Freezing one spin at a time: a lower bound for a C₁₂H₁₀ dianion with two hexagons in the Hubbard model

The neutral parent is C₁₂H₁₀, with the SMILES C=C1C=CC2=CC=CC=C2C1=C. Its 12 carbons, numbered in that order, have one π orbital each, and the 13 bonds are 1–2–…–12, 2–11 and 5–10. The Hamiltonian is H = −t Σ hᵢⱼ + U Σ nᵢ↑nᵢ↓, where hᵢⱼ = Σσ (c†ᵢσ cⱼσ + h.c.) hops along a bond. Here t = 1 and U = 6, so energies are in units of t.

We bound E₀, the lowest energy of this finite lattice model with 14 π electrons, from below using only 12×12 matrices.

Bounds are rounded outwards (lower ones down, upper ones up), unless marked “about”. Gaps and percentages come from the printed numbers.

The Hückel levels are ±2.387, ±1.796, ±1.414, ±1.143, ±0.800 and ±0.361, so 14 free electrons close a shell below a gap of 0.439. Minimizing the one-body part and the interaction separately gives about −3.08. From above, the best determinant found, which breaks spin symmetry with |n↑ − n↓| up to 0.92, gives 5.968 and a Lanczos vector of spin 0 over 627,264 determinants gives E₀ ≤ 3.992, a correlation energy of 1.976.

Every multiplet has a state with seven electrons of each spin. Write H = H↑ + H↓, where H↑ has the up spins' one-body terms and half of the interaction. The down electrons don't move in H↑ (a Falicov–Kimball model), so its minimum is found by freezing them on seven atoms, raising those by 3, and filling the lowest seven levels. H↓ has the same minimum. There are 792 patterns, and all were bounded in interval arithmetic in 0.07 s. These are the lowest eight and the highest two. A bond is cut if just one of its ends holds a frozen electron.

frozen on | equivalent patterns | bonds cut | moving electrons there | energy ≥
{2, 3, 5, 7, 9, 10, 11} | 1 | 8 | 2.41 | 1.1870
{2, 4, 5, 6, 7, 8, 10} | 1 | 7 | 2.40 | 1.2084
{2, 4, 5, 6, 8, 10, 11} | 1 | 8 | 2.40 | 1.2176
{3, 5, 7, 8, 9, 10, 11} | 1 | 7 | 2.41 | 1.2246
{2, 4, 5, 6, 8, 9, 10} | 1 | 7 | 2.40 | 1.2392
{2, 3, 5, 7, 8, 9, 11} | 1 | 9 | 2.44 | 1.2513
{3, 5, 6, 7, 9, 10, 11} | 1 | 7 | 2.41 | 1.2514
{2, 3, 4, 5, 6, 8, 10} | 1 | 7 | 2.41 | 1.2532
{1, 3, 4, 7, 8, 11, 12} | 1 | 7 | 2.48 | 2.3885
{1, 3, 4, 6, 8, 10, 12} | 1 | 11 | 2.62 | 2.3886

With {2, 3, 5, 7, 9, 10, 11} frozen, the filled levels are −0.942, −0.593, −0.438, −0.257, −0.178, 1.491 and 2.104, and the next is 3.206. Before rounding, the filled levels add up to the table's first energy, so E₀ ≥ 2×1.1870 = 2.3740. That closes 77% of the distance from −3.08 to the upper bound and leaves 82% of the correlation energy.

Nothing yet makes the frozen and the moving electrons share one density, as the two spins do at Sᶻ = 0 in any multiplet. Adding Σ wᵢ(nᵢ↑ − nᵢ↓) to H↑ and subtracting it from H↓ leaves H unchanged, and keeps the halves mirror images. A moving electron now pays wᵢ and a frozen one −wᵢ. The table gives densities per spin and atom for the pattern above, each rounded on its own, and tuned values of w, with w₁ = 0.

atom | frozen | moving | trial state | w
1 | 0 | 0.98 | 0.58 | 0
2 | 1 | 0.50 | 0.61 | −0.22
3 | 1 | 0.36 | 0.61 | −0.13
4 | 0 | 0.89 | 0.59 | −0.12
5 | 1 | 0.28 | 0.60 | −0.21
6 | 0 | 0.89 | 0.55 | −0.11
7 | 1 | 0.15 | 0.55 | −0.15
8 | 0 | 0.88 | 0.57 | −0.15
9 | 1 | 0.24 | 0.57 | −0.13
10 | 1 | 0.52 | 0.60 | −0.19
11 | 1 | 0.35 | 0.59 | −0.19
12 | 0 | 0.96 | 0.56 | −0.01

lowest patterns now | bonds cut | filled levels' sum ≥ | Σw over the pattern | energy ≥
{3, 5, 6, 7, 9, 10, 11} | 7 | 0.4251 | −1.11 | 1.5351
{2, 3, 4, 7, 10, 11, 12} | 6 | 0.5337 | −1.01 | 1.5437
{1, 2, 3, 4, 5, 8, 11} | 6 | 0.5237 | −1.02 | 1.5437
{3, 6, 7, 8, 9, 10, 12} | 6 | 0.6739 | −0.87 | 1.5439
{1, 5, 6, 7, 9, 10, 12} | 6 | 0.7441 | −0.8 | 1.5441
{1, 5, 6, 7, 9, 10, 11} | 6 | 0.5654 | −0.98 | 1.5454

So E₀ ≥ 2×1.5351 = 3.0702, and the gap shrinks by 43%, to 47% of the correlation energy. For other U and electron numbers N the same steps give:

U | N | a lowest pattern at w = 0 | bonds cut | E₀ ≥ | with tuned w | E₀ ≤ (determinant)
−4 | 14 | {1, 2, 4, 6, 8, 10, 12} | 12 | −36.005 | −35.847 | −33.618
0.5 | 14 | {2, 5, 6, 7, 8, 9, 11} | 7 | −13.267 | −13.071 | −12.994
2 | 14 | {2, 3, 5, 7, 9, 10, 11} | 8 | −8.303 | −7.796 | −6.801
4 | 14 | {2, 3, 5, 7, 9, 10, 11} | 8 | −2.650 | −1.978 | 0.440
8 | 14 | {2, 3, 5, 7, 9, 10, 11} | 8 | 7.046 | 7.702 | 10.761
16 | 14 | {2, 4, 5, 6, 10, 11, 12} | 5 | 24.191 | 24.668 | 27.660
6 | 12 | {1, 3, 5, 7, 9, 11} | 13 | −6.699 | −6.699 | −4.175
6 | 16 | {2, 5, 6, 7, 8, 9, 10, 11} | 4 | 12.624 | 13.457 | 16.517